Weighted clusters for the spin-1/2 J–Q model on a bond-depleted triangular lattice, J = (1, 1, 1, 1), Q = 5

Spins 1/2 sit on an infinite triangular lattice with 1/12 of its bonds removed. Its 2D cell has four sites (A1, A2, B, C), and A1(1,0) is A1 shifted by (1,0) cells. Each cell's eleven bonds form four symmetry classes:
class 1, J₁ = 1: A1–A1(1,0), A2–A2(1,0) (making chains)
class 2, J₂ = 1: B–B(1,0) (making chains)
class 3, J₃ = 1: A1–C, A1–C(1,0), A2–C, A2–C(−1,0) (making one-dimensional strands)
class 4, J₄ = 1: A1–B, A1–B(1,0), A2–B(0,−1), A2–B(−1,−1) (making one-dimensional strands)
H = Σ J Sᵢ·Sⱼ − Q Σ R counts each bond once, with Q = 5 and ħ = 1. Each cell has a term R on the ring A1–C–A2(1,0)–C(1,0). On a ring 1–2–3–4, R = Π₁₂Π₃₄ + Π₁₄Π₂₃, with the singlet projector Πᵢⱼ = 1/4 − Sᵢ·Sⱼ. Bound the ground-state energy per site, e.

Bounds are rounded outwards (lower ones down, upper ones up). Unless stated otherwise, gaps and percentages come from the printed numbers.

Let c₁, c₂, c₃, c₄ be the means of ⟨S·S⟩ over each class and r that of ⟨R⟩ over the rings. Then e = 0.5 c₁ + 0.25 c₂ + c₃ + c₄ − 1.25 r. One bond has S·S = −3/4, 1/4 at total spin 0, 1, with levels −0.75, 0.25. R lies between 0 and 3/2. Term by term, e ≥ −(11/4) × 0.75 − (1/4) × 7.5 = −3.9375.

Any state bounds e from above. These repeat a unit along the given cell vectors, perhaps with commuting or disjoint gates on top, so that interval arithmetic can evaluate them on the infinite lattice.
optimized unit | repeated by | e ≤
four unentangled spins | (1,0) (0,1) | −0.9375 + 10⁻⁶
one 16-site cluster | (4,0) (0,1) | −1.5229
one 16-site cluster joined by three 4-site gates | (4,0) (1,1) | −1.5858

For Anderson's cluster bound, spread one cell's total couplings, 2 for c₁, 1 for c₂, 4 for c₃, 4 for c₄ and −5 for r, over the matching terms in a cluster, to make an operator W. Averaged over its symmetry copies, ⟨W⟩ = 4e in the ground state, so e ≥ λ/4 for its lowest eigenvalue λ. The weights can be tuned, and other terms added with weights that cancel over equivalent places, since neither changes that average. These are five of 37 clusters tried with tuned weights, each the best trade-off of bound and simplicity in its size range, except III, picked as a weaker contrast:
I, a class-3 bond with six of its seven neighbours and one further site: A1, C, A1(−1,0), B, C(1,0), A2(1,0), B(1,0), A2, C(−1,0)
II, a triangle with seven of its nine neighbours and one further site: A1, C, A1(−1,0), B, A2, A2(1,0), B(0,−1), C(1,0), C(−1,0), B(1,0), B(−1,0)
III, a class-3 square with its eight neighbours: A1, C, A2(1,0), C(1,0), A2, A1(1,0), A1(−1,0), A2(2,0), B, B(1,0), B(0,−1), B(1,−1)
IV, C with its four neighbours and eight further sites: C, A1, A2, A1(−1,0), A2(1,0), C(1,0), C(−1,0), B, B(0,−1), B(1,0), B(−1,0), B(1,−1), B(−1,−1)
V, a class-3 square with its eight neighbours and four further sites: A1, C, A2(1,0), C(1,0), A2, A1(1,0), A1(−1,0), A2(2,0), C(−1,0), C(2,0), B, B(1,0), B(0,−1), B(1,−1), A1(0,−1), A2(1,1)

The table has certified lower bounds on e, with the number of free weights in brackets. The gap is from a row's best bound to the best trial state's energy, relative to 1.4296, that state's depth below the infinite-temperature energy −0.15625.
cluster | sites | bonds by class | equal weights | tuned weights | added pair terms | added four-site terms | gap | seconds
I | 9 | 2+1+8+3 | −2.0495 | −1.7334 (11) | −1.7274 (22) | −1.7089 (164) | 8.6% | 7
II | 11 | 2+2+8+6 | −2.0328 | −1.7108 (6) | −1.7057 (13) | −1.6887 (128) | 7.2% | 9
III | 12 | 4+2+8+8 | −2.5342 | −1.7561 (2) | −1.7511 (4) | −1.7302 (28) | 10% | 0.9
IV | 13 | 2+4+8+8 | −1.9531 | −1.6953 (2) | −1.6906 (6) | not run | 7.3% | 0.6
V | 16 | 4+2+12+12 | −1.9733 | −1.6988 (5) | −1.6928 (10) | not run | 7.5% | 22
On II, tuned weights close 72% of the gap from −2.0328, added pair terms 1.1% and added four-site terms 3.8%. The 11 sites of II beat the 12 of III by 0.0415.

Number the sites of IV from 1 to 13. Each row's terms share its weight evenly.
for | terms | equal weight | mean in a ground state of that W | tuned weight
c₁ | 2–4, 3–5 | 2 | 0.080 | 2
c₂ | 8–10, 8–11, 9–12, 9–13 | 1 | −0.435 | 1
c₃ | 1–2, 1–3, 1–4, 1–5 | 2 | −0.324 | 9.2
c₃ | 2–6, 3–7, 4–7, 5–6 | 2 | −0.494 | −5.2
c₄ | 2–8, 3–9, 4–8, 5–9 | 2 | −0.028 | 2.1
c₄ | 2–10, 3–13, 4–11, 5–12 | 2 | −0.136 | 1.9
r | 2–1–5–6, 4–7–3–1 | −5 | 1.114 | −5
Equal weights let c₃ be −0.494 on 2–6 but −0.324 on the equivalent 1–2. Tuning gives these two terms the weights −1.3 and 2.3, and both means become −0.317 in a mixture of the tuned W's lowest states. For total Sᶻ = 1/2, 3/2, 5/2, 7/2, 9/2, W's lowest levels are −6.7809, −6.7444, −6.7217, −5.8900, −5.0128, and no other sector goes below the least of them. With these rounded weights, interval Cholesky factorization proves W ≥ −6.7809, so e ≥ −1.6953.

That optimum still tells apart operators that the lattice makes equivalent. Added terms equalize the sets (a), (b) and (c) in turn, each the best of up to four tried, using three of the four further free weights.
set | added terms | mean just before its turn | weight
(a) | S·S on 1–10, 1–11, 1–12, 1–13 | 0.026 | −0.22
(a) | S·S on 6–8, 6–9, 7–8, 7–9 | 0.083 | 0.22
(b) | S·S on 2–9, 3–8, 4–9, 5–8 | −0.093 | −0.36
(b) | S·S on 2–12, 3–11, 4–13, 5–10 | −0.056 | 0.36
(c) | S·S on 8–9 | 0.054 | −0.14
(c) | S·S on 10–12, 11–13 | 0.135 | 0.14
The seven earlier weights are now 2, 1, 9.15, −5.15, 2.29, 1.71, −5. With this rounding, W ≥ −6.7624, so e ≥ −1.6906, a gain of 0.0047. With unrounded weights, the three steps bring 30.4%, 23.3% and 46.3% of the gain.

The best lower bound is the table's entry for II with added four-site terms, whose certificate isn't printed. So −1.6887 ≤ e ≤ −1.5858, which is 0.6483 to 0.7512 below the unentangled state's −0.9375. Diagonalizing 20 sites with periods (3,1) (2,−1) gives an uncertified −1.6576.
uncertified mean | optimum of cluster II | best trial state | difference × coefficient in e
c₁ | 0.1076 | 0.1574 | 0.0249
c₂ | 0.0923 | 0.0873 | −0.0013
c₃ | −0.3251 | −0.3409 | −0.0158
c₄ | −0.2941 | −0.2142 | 0.0799
r | 0.9171 | 0.9051 | 0.0150
The last column adds up to 0.1027, which differs from cluster II's gap of 0.1029 owing to rounding.

Retuning cluster IV, without added terms, at other values of Q gives these bounds, beside some of its uncertified means:
Q | e ≥ | r
2 | −1.0174 | 0.88
3 | −1.2401 | 0.90
4 | −1.4666 | 0.91
6 | −1.9253 | 0.92
7 | −2.1563 | 0.93
9 | −2.6203 | 0.93
Used as a trial state at another Q, the original ground state has energy e + (−0.25 r)(Q − 5), which can't be below that row's bound. Since e ≤ −1.5858, Q = 9 gives r ≤ (−2.6203 + 1.5858)/(−1) ≤ 1.035 and Q = 2 gives r ≥ (−1.0174 + 1.5858)/0.75 ≥ 0.757.